A one-dimensional cluster A₃B₂ with contact forces

The real line holds three bosons A of mass 5 and two bosons B of mass 1. H = Σpᵢ²/2mᵢ + Σgᵢⱼδ(xᵢ − xⱼ) over ten pairs (ħ = 1), where g(AA) = −1, g(AB) = −1 and g(BB) = −3. Is A₃B₂ stable, and where is the bottom E of its spectrum?

Decimal bounds, including those on the margin of stability, are rounded outwards (lower ones down, upper ones up). Percentages come from the printed bounds.

A pair of reduced mass μ has the cusp exp(−κ|x|), with κ = −μg: κ(AA) = 1 × 5/2 = 5/2, κ(AB) = 1 × 5/6 = 5/6 and κ(BB) = 3 × 1/2 = 3/2. So A₂ is bound at −½ × 5/2 × 1 = −5/4, AB is bound at −½ × 5/6 × 1 = −5/12 and B₂ is bound at −½ × 3/2 × 3 = −9/4.

Hall–Post: the internal kinetic energy is the sum of the pairs' relative ones with weights (mᵢ + mⱼ)/17, and each weight divides that pair's energy. That gives E ≥ −3 × (5/4)/(10/17) − 6 × (5/12)/(6/17) − (9/4)/(2/17) = −391/12 ≥ −32.5834.

Barta: E is at least the least Hψ/ψ of any positive ψ. The product ψ of the ten cusps cancels every δ, and decays in each gap at the rate a = Σκ of the pairs spanning it. With vᵢ = −∂ᵢ ln ψ/mᵢ, the six orderings up to reflection have
ordering | a | v | Hψ/ψ = −Σ½mv² | probability
AAABB | 20/3, 25/3, 5, 4 | −4/3, −1/3, 2/3, 1, 4 | −40/9 − 5/18 − 10/9 − 1/2 − 8 = −43/3 | 0.3349
AABAB | 20/3, 25/3, 9, 4 | −4/3, −1/3, −2/3, 1, 4 | −40/9 − 5/18 − 2/9 − 5/2 − 8 = −139/9 | 0.1860
AABBA | 20/3, 25/3, 9, 20/3 | −4/3, −1/3, −2/3, 7/3, 4/3 | −40/9 − 5/18 − 2/9 − 49/18 − 40/9 = −109/9 | 0.1116
ABAAB | 20/3, 9, 9, 4 | −4/3, −7/3, 0, 1, 4 | −40/9 − 49/18 − 5/2 − 8 = −53/3 | 0.1723
ABABA | 20/3, 9, 9, 20/3 | −4/3, −7/3, 0, 7/3, 4/3 | −40/9 − 49/18 − 49/18 − 40/9 = −43/3 | 0.0517
BAAAB | 4, 9, 9, 4 | −4, −1, 0, 1, 4 | −8 − 5/2 − 5/2 − 8 = −21 | 0.1435
The least value, in BAAAB, proves E ≥ −21. The probabilities go as 1/Πa, halved for ABABA and BAAAB with no separate mirror image, and averaging with their unrounded values gives E ≤ −4921/311 ≤ −15.8231.

The v need not be a gradient. Squaring ∂ᵢ + mᵢvᵢ proves E ≥ −max Σ½mv² whenever the separation speeds of two neighbours, before and after their exchange, add up to at least −2g: 2 for AA, 2 for AB and 6 for BB. The optimum rounds to this, with v reversed and negated in mirror images.
ordering | v | Σ½mv²
AAABB | −1.37, −0.37, 0.63, 1.29, 4.29 | 16.06085
AABAB | −1.42, −0.42, −0.23, 1.11, 3.86 | 16.0385
AABBA | −1.5, −0.5, −0.6, 2.4, 1.65 | 16.11625
ABAAB | −1.45, −1.77, 0.04, 1.04, 3.62 | 16.0829
ABABA | −1.52, −2.1, 0, 2.1, 1.52 | 15.962
BAAAB | −3.32, −1, 0, 1, 3.32 | 16.0224
In AAABB, for instance, AA has 2 × 1 = 2, AB has 0.66 + 1.34 = 2 with AABAB and BB has 2 × 3 = 6. Hence E ≥ −16.11625.

For an upper bound, let the rate in a gap depend freely on the two groups that it separates: a = 7.1 for A–A₂B₂, 3.8 for B–A₃B, 8.8 for A₂–AB₂, 9.1 for AB–A₂B and 5.2 for B₂–A₃.
ordering | probability | v | Σ½mv² | contacts Σga
AAABB | 0.3232 | −1.42, −0.34, 0.72, 1.4, 3.8 | 14.83 | −7.1 − 8.8 − 5.2 − 11.4 = −32.5
AABAB | 0.1847 | −1.42, −0.34, −0.3, 1.06, 3.8 | 15.40 | −7.1 − 8.8 − 9.1 − 3.8 = −28.8
AABBA | 0.0988 | −1.42, −0.34, −0.3, 2, 1.42 | 12.42 | −7.1 − 8.8 − 27.3 − 7.1 = −50.3
ABAAB | 0.1786 | −1.42, −2, 0, 1.06, 3.8 | 17.07 | −7.1 − 9.1 − 9.1 − 3.8 = −29.1
ABABA | 0.0478 | −1.42, −2, 0, 2, 1.42 | 14.08 | −7.1 − 9.1 − 9.1 − 7.1 = −32.4
BAAAB | 0.1669 | −3.8, −1.06, 0, 1.06, 3.8 | 20.06 | −3.8 − 9.1 − 9.1 − 3.8 = −25.8
The unrounded entries give E ≤ −15.9134, and sums of 3, 8 and 24 such functions, with identical particles told apart and then symmetrized, give −15.9347, −15.9690 and −15.9760 (3.8 s).

Against E ≤ −15.9760, relative gaps are 104% for Hall–Post, 31% for Barta and 0.49% for the unrounded v, whose bound is −16.0536 (10 ms). Uncertified, the optimum's multipliers (and the trial state) give probability 0.305 (0.311) to AAABB, 0.181 (0.182) to AABAB and 0.201 (0.182) to BAAAB, the trial state's three likeliest orderings, while ⟨δ⟩ is 3.88 (3.91) for AA, 2.30 (2.28) for AB and 2.21 (2.18) for BB.

The same bound on the fragments gives thresholds of at least −8.1220 for A + A₂B₂, at least −8.0145 for B + A₃B, −29/4 for B₂ + A₃, at least −5.1575 for A₂ + AB₂ and at least −3.0891 for AB + A₂B. So A₃B₂ is stable, by at least 7.8540, or about 49% of |E|.